Weighted cluster bounds for the extended Hubbard model of poly(azomethine)

An infinite chain of CHN units is modelled by one π orbital on each of the sites A (carbon); B (imine nitrogen). Each cell's bonds, with the far end's cell offset in brackets, are of two types:
  α: A–B, with t = 2.6
  β: B–A(1), with t = 2.2
Each site has two bonds.

  H = Σ_bonds [−t T_ij + V q_i q_j] + Σ_sites [(U/2) q_i² + ε q_i],

with T_ij = Σ_σ (c†_iσ c_jσ + h.c.) and q_i = n_i − 1. Here V = 2 and U = 8; ε = 0 on A; ε = −1.2 on B. Energies are in eV. There is n = 1 electron per site, and e is the ground-state energy per site. How well do clusters of 2 to 8 sites bound e from below?

Bounds are rounded outwards (lower ones down, upper ones up), and levels are rounded down unless marked “about”. Unless stated otherwise, gaps and percentages come from the printed numbers.

Single bonds. Sharing each site's terms equally among its bonds writes H as a sum of two-site operators h.
  α, 1 per cell (1 = A, 2 = B): h = −2.6 T_12 + 2 q_1 q_2 + 2(q_1² + q_2²) − 0.6 q_2. Its covalent and two ionic singlets form [[0, −2.6√2, −2.6√2], [−2.6√2, 2.6, 0], [−2.6√2, 0, 1.4]]. With N = 0 to 4 electrons the lowest levels are 6.6, 2.3 − 0.1√685 ≥ −0.3173, −4.3185, 1.7 − 0.1√685 ≥ −0.9173 and 5.4.
  β, 1 per cell (1 = B, 2 = A): h = −2.2 T_12 + 2 q_1 q_2 + 2(q_1² + q_2²) − 0.6 q_1. Its covalent and two ionic singlets form [[0, −2.2√2, −2.2√2], [−2.2√2, 1.4, 0], [−2.2√2, 0, 2.6]]. The levels are 6.6, 2.3 − 0.1√493 ≥ 0.0796, −3.5377, 1.7 − 0.1√493 ≥ −0.5204 and 5.4.
The minima add, so e ≥ [−4.3185 − 3.5377]/2 = −3.9281.

Upper bounds come from trial states. Uncorrelated sites, filled at random so as to minimize just the on-site terms, have energy 0. A Hartree–Fock state (local spins up to 0.25, hardly any net spin) gives e ≤ −1.6377. Matrix-product states of bond dimension 16 and 40 give e ≤ −1.8729 and −1.8749. A gap is the distance from a lower bound to −1.8749, relative to the energy 1.8749 gained over the uncorrelated sites.

Anderson's clusters. Averaging a ground state over the lattice's symmetries keeps its energy and gives equivalent terms equal means. So if a cluster operator h has the same total coefficient, for each type of term, as one cell of H − μ Σ q_i, then 2e = ⟨h⟩, which is at least the lowest level λ of h over all sectors of particle number and Sᶻ. Each bound has its own best μ, and a cluster's means refer to a mixture of the lowest states of h with the right density. The table gives the lower bound on e when each total is shared equally, and when the shares are optimized. Sites are named by position, so B1 is site B of cell 1.
row | sites | bonds | largest sector | equal weights | optimized | gap | seconds
(a) | A0 B0 A1 | 1α 1β | 9 | −2.3637 | −2.3499 | 25% | <0.1
(b) | A0 B0 A1 B1 | 2α 1β | 36 | −2.3430 | −2.1855 | 17% | <0.1
(c) | A0 B0 A1 B1 A2 | 2α 2β | 100 | −2.1657 | −1.9953 | 6.4% | 0.2
(d) | A0 B0 A1 B1 A2 B2 | 3α 2β | 400 | −2.1268 | −1.9775 | 5.5% | 0.5
(e) | A0 B0 A1 B1 A2 B2 A3 | 3α 3β | 1225 | −2.0813 | −1.9223 | 2.5% | 1
(f) | A0 B0 A1 B1 A2 B2 A3 B3 | 4α 3β | 4900 | −2.0446 | −1.9173 | 2.3% | 23
Optimized, (c) with 5 sites beats every equal-weight row.

Number the sites as listed, from 1. Row (a) has bonds α 12, β 23. Its optimized weights, at μ = −2.01, round to
  h = −2.6 T_12 − 2.2 T_23 + 2.67 q_1² + 1.33 q_3² + 4 q_2² + 2 q_1 q_2 + 2 q_2 q_3 + 0.81 q_2 + 1.04 q_1 + 0.97 q_3.
With 0, 1, 2, … electrons the lowest levels are about 9.18, 0.05, −4.697, −4.700, −2.68, 3.96, 14.82. The proved minimum gives e ≥ −4.6997/2 ≥ −2.3499.

Row (b) has bonds α 12 34, β 23. Its optimized weights, at μ = 0, round to
  h = −1.3 T_12 − 1.3 T_34 − 2.2 T_23 + 0.48 q_1² + 3.52 q_3² + 3.52 q_2² + 0.48 q_4² + q_1 q_2 + q_3 q_4 + 2 q_2 q_3 − 0.93 q_2 − 0.27 q_4 − 0.33 q_1 + 0.33 q_3.
The levels are about 13.20, 3.87, −1.82, −3.29, −4.371, −3.89, −3.02, 2.07, 10.80. The proved minimum gives e ≥ −4.3709/2 ≥ −2.1855.

Row (c) has bonds α 12 34, β 23 45. Its optimized weights, at μ = −0.53, round to
  h = −0.77 T_12 − 1.83 T_34 − 1.46 T_23 − 0.74 T_45 + 0.28 q_1² + 3.81 q_3² − 0.09 q_5² + 1.87 q_2² + 2.13 q_4² + 0.36 q_1 q_2 + 1.64 q_3 q_4 + 1.69 q_2 q_3 + 0.31 q_4 q_5 − 0.29 q_2 − 0.38 q_4 + 0.59 q_3 − 0.06 q_5.
The levels are about 12.14, 4.08, −0.75, −3.02, −3.992, −3.990, −3.993, −3.20, −1.49, 3.05, 11.86. The proved minimum gives e ≥ −3.9931/2 ≥ −1.9966. A separate certificate, not shown, has less rounded coefficients, and its own minimum over all particle numbers gives −1.9953.

Row (d) has bonds α 12 34 56, β 23 45. In its certificate, at μ = −0.31, h is the sum over rows of the coefficient times the average of the operators.
operators | equal share | mean at equal shares (uncertified) | optimized coefficient, rounded
T_ij on α bonds, total −2.6:
  T_12 | 1/3 | 1.30 | −0.37
  T_34 | 1/3 | 1.11 | −1.86
  T_56 | 1/3 | 1.30 | −0.37
T_ij on β bonds, total −2.2:
  T_23 | 1/2 | 1.23 | −1.1
  T_45 | 1/2 | 1.23 | −1.1
q_i² on A, total 4:
  q_1² | 1/3 | 0.22 | 0.1
  q_3² | 1/3 | 0.35 | 2.71
  q_5² | 1/3 | 0.36 | 1.19
q_i² on B, total 4:
  q_2² | 1/3 | 0.36 | 1.19
  q_4² | 1/3 | 0.35 | 2.71
  q_6² | 1/3 | 0.22 | 0.1
q_i q_j on α bonds, total 2:
  q_1 q_2 | 1/3 | −0.17 | 0.34
  q_3 q_4 | 1/3 | −0.15 | 1.31
  q_5 q_6 | 1/3 | −0.17 | 0.35
q_i q_j on β bonds, total 2:
  q_2 q_3 | 1/2 | −0.19 | 1
  q_4 q_5 | 1/2 | −0.19 | 1
q_i on B, total −0.89:
  q_2 | 1/3 | 0.08 | −0.27
  q_4 | 1/3 | 0.09 | −0.56
  q_6 | 1/3 | 0.07 | −0.06
q_i on A, total 0.31:
  q_1 | 1/3 | −0.07 | −0.13
  q_3 | 1/3 | −0.09 | 0.37
  q_5 | 1/3 | −0.08 | 0.07
The levels are about 12.58, 5.29, 0.48, −1.77, −3.28, −3.65, −3.955, −3.84, −3.66, −2.35, −0.30, 4.32, 11.42. The proved minimum gives e ≥ −3.9550/2 = −1.9775. Equal weights let ⟨T_56⟩ exceed ⟨T_34⟩ by 0.19, and the optimum brings both to about 1.42.

Reweighting (d) gains 0.1493, or 59% of its gap at equal weights. By the unrounded bounds of separate runs, reweighting only q_i² gives 42% of that gain, only T_ij gives 10%, only q_i q_j gives 1% and only q_i gives under 1%. Reweighting all but q_i² gives 16%, all but T_ij gives 76%, all but q_i q_j gives 99% and all but q_i gives 86%.

The gap 0.1026 of (d) splits among the terms of H by the difference of their uncertified means:
term | coefficient per site | mean in the bound | in the best trial state | part of the gap
T_ij on α bonds | −1.3 | 1.4178 | 1.5315 | −0.148
T_ij on β bonds | −1.1 | 0.9836 | 0.7031 | 0.309
q_i² on A | 2 | 0.3363 | 0.3136 | −0.045
q_i² on B | 2 | 0.3363 | 0.3136 | −0.045
q_i q_j on α bonds | 1 | −0.2073 | −0.2232 | −0.016
q_i q_j on β bonds | 1 | −0.1285 | −0.0831 | 0.045
q_i on B | −0.6 | 0.1030 | 0.0980 | 0.003

Result: −1.9173 ≤ e ≤ −1.8749 eV, a gap of 2.3%. The lower bound comes from row (f), by a separate certificate that is not shown. The best mean-field energy found, −1.6377, is too high by 0.2372 to 0.2796.